Ising model on the two-sublattice bcc lattice, with J₁, J₂, J₂′ and h

The infinite two-sublattice bcc lattice consists of the integer points (x, y, z) with all three coordinates even (type A) or all odd (type B), with metric R² = x² + y² + z². Each site has a spin σ = ±1, and H = Σ J σᵢσⱼ − Σ h σᵢ, counting each pair once, with couplings labelled by symmetry class.

class | R² | example | pairs per site
1 | 3 | (0,0,0) to (1,1,1), A–B | 4
2 | 4 | (0,0,0) to (2,0,0), A–A | 3/2
2′ | 4 | (−1,1,1) to (1,1,1), B–B | 3/2

Bound the ground-state energy per site, E₀, for (J₁, J₂, J₂′, h) = (5, 3, 4, 5), (4, 1, 3, 21), (−4, −1, 1, 1) and (5, 4, −3, 21).

With spatial averages M = ⟨σ⟩ and C = ⟨σᵢσⱼ⟩, the energy per site is E = 4J₁C₁ + (3/2)J₂C₂ + (3/2)J₂′C₂′ − (1/2)hM_A − (1/2)hM_B. An inequality that holds in every state of a small cluster can be averaged over all the cluster's symmetry images. That makes it a linear constraint on these moments in any configuration, periodic or not. Below, a, b, c, … are the values on a cluster's sites, in order, and brackets give the classes of their pairs. Each step adds a constraint that the last optimum violates, and minimizes E again. The steps were picked from a wider search, with the final certificate known.

For (5, 3, 4, 5), E = −(5/2)M_A − (5/2)M_B + 20C₁ + (9/2)C₂ + 6C₂′. Term by term, E ≥ −71/2 at the moments (M_A, M_B, C₁, C₂, C₂′) = (1, 1, −1, −1, −1).
On the pair a (0,0,0), b (1,1,1) [types AB; in class 1], L₁ = ⟨(1−a)(1−b)⟩ = 1 − M_A − M_B + C₁ ≥ 0. It was −2 at the last optimum; now linear programming gives E ≥ −61/2 at (1, −1, −1, −1, −1).
On (0,0,0), (2,0,0) [types AA; in class 2], L₂ = ⟨(1−a)(1−b)⟩ = 1 − 2M_A + C₂ ≥ 0. It was −2, but (0, 0, −1, −1, −1) still reaches −61/2.
On the triangle a (0,0,0), b (−1,1,1), c (1,1,1) [types ABB; ab, ac in class 1; bc in 2′], ⟨(a+b+c)²⟩ = 3 + 4C₁ + 2C₂′ ≥ 1, as the sum is odd, so L₃ = 1 + 2C₁ + C₂′ ≥ 0. It was −2; now E ≥ −37/2 at (0, 0, −1, −1, 1).
On (0,0,0), (2,0,0), (1,1,1) [types AAB; ac, bc in 1; ab in 2], (a+b+c)² ≥ 1 gives L₄ = 1 + 2C₁ + C₂ ≥ 0. It was −2; now E ≥ −13 at (0, 1, 0, −1, −1).
On (−1,1,1), (1,1,1) [types BB; in class 2′], L₅ = ⟨(1−a)(1−b)⟩ = 1 − 2M_B + C₂′ ≥ 0. It was −2; now E ≥ −71/6 at (1/3, 1/3, −1/3, −1/3, −1/3).
On the tetrahedron a (0,0,0), b (2,0,0), c (1,−1,1), d (1,1,1) [types AABB; ac, ad, bc, bd in 1; ab in 2; cd in 2′], ⟨(a+b+c+d−1)²⟩ = 5 − 4M_A − 4M_B + 8C₁ + 2C₂ + 2C₂′ ≥ 1, so L₆ = 2 − 2M_A − 2M_B + 4C₁ + C₂ + C₂′ ≥ 0. It was −4/3; now E ≥ −21/2 at (0, 0, 0, −1, −1).
The certificate is E + 21/2 = (19/4)L₃ + (11/4)L₄ + (5/4)L₆ + (1/2)(1 + C₂), in which no term is negative. From above, a search of periodic cells suggests σ = −1 only where x + y + z ≡ 0, 3 mod 4 (4-site cell). Per cell 8 of 16, 6 of 6 and 6 of 6 pairs are antiparallel, which matches the optimum, so E₀ = −21/2.
Relative to the ordering energy (a uniformly random configuration’s energy minus this one’s), 21/2, the gap went 238%, 190%, 190%, 76%, 24%, 13%, 0, and dropping one constraint reopens it to 81% (L₃), 52% (L₄) or 13% (L₆). For general couplings the multipliers are 0 on L₂, (6J₂′ − h)/4 on L₃, (8J₁ − 6J₂′ − h)/4 on L₄, h/4 on L₆ and (3J₂ + 3J₂′ − 4J₁)/2 on (1 + C₂). Varying h alone, the proof holds for 0 ≤ h ≤ 16.

For (4, 1, 3, 21), E = −(21/2)M_A − (21/2)M_B + 16C₁ + (3/2)C₂ + (9/2)C₂′. With L₁ to L₆, E ≥ −27/2 at (1, 0, 0, 1, −1).
The certificate is E + 27/2 = (3/2)L₁ + (7/8)L₅ + (29/8)L₆ + (7/4)(1 − M_A) + (17/8)(1 − C₂). Take σ = −1 only where x + y + z ≡ 1 mod 4 (4-site cell). Per cell 8 of 16, 0 of 6 and 6 of 6 pairs are antiparallel, which matches the optimum, so E₀ = −27/2.
Relative to the ordering energy, 27/2, dropping one constraint reopens the gap to 11% (L₁) or 6.2% (L₆). Dropping just L₅ costs nothing. For general couplings the multipliers are (h − 6J₂′)/2 on L₁, (6J₂′ + h − 8J₁)/8 on L₅, (8J₁ + 6J₂′ − h)/8 on L₆, (6J₂′ + h − 8J₁)/4 on (1 − M_A) and (8J₁ − 12J₂ + 6J₂′ − h)/8 on (1 − C₂). Varying h alone, the proof holds for 18 ≤ h ≤ 38.

For (−4, −1, 1, 1), E = −(1/2)M_A − (1/2)M_B − 16C₁ − (3/2)C₂ + (3/2)C₂′. With L₁ to L₆, E ≥ −39/2 at (1, 0, 1, 1, −1).
On the sites of L₁, L₇ = ⟨(1−a)(1+b)⟩ = 1 − M_A + M_B − C₁ ≥ 0. It was −1; now E ≥ −19 at (0, 0, 1, 1, −1).
On the sites of L₃, (b+c−a)² ≥ 1 gives L₈ = 1 − 2C₁ + C₂′ ≥ 0. It was −2; now E ≥ −17 at (1, 1, 1, 1, 1).
The certificate is E + 17 = (1/4)L₅ + (5/4)L₈ + (1/2)(1 − M_A) + (27/2)(1 − C₁) + (3/2)(1 − C₂). Take σ = +1 everywhere. Per cell 0 of 8, 0 of 3 and 0 of 3 pairs are antiparallel, which matches the optimum, so E₀ = −17.
Relative to the ordering energy, 17, the gap went 15%, 12%, 0, and dropping one constraint reopens it to 12% (L₈). Dropping just L₅ costs nothing. As M_B = 1 − (1/2)L₅ + (1/2)L₈ − (1 − C₁), and M_B ≤ 1 always, any configuration within ε of E₀ has 1 − 2ε ≤ M_B ≤ 1.

For (5, 4, −3, 21), E = −(21/2)M_A − (21/2)M_B + 20C₁ + 6C₂ − (9/2)C₂′. With L₁ to L₈, E ≥ −21 at (0, 1, 0, −1, 1).
The certificate is E + 21 = (21/2)L₁ + (19/4)L₄ + (5/4)(1 + C₂) + (9/2)(1 − C₂′). Take σ = −1 only where x + y + z ≡ 0 mod 4 (4-site cell). Per cell 8 of 16, 6 of 6 and 0 of 6 pairs are antiparallel, which matches the optimum, so E₀ = −21.
The simpler choice of σ = +1 on type A and σ = −1 on type B has moments (1, −1, −1, 1, 1), so the certificate's nonzero term is 1 + C₂ = 2, and it lies (5/4)·2 = 5/2 above the lower bound.

The searches whose results were kept took 0.5 s.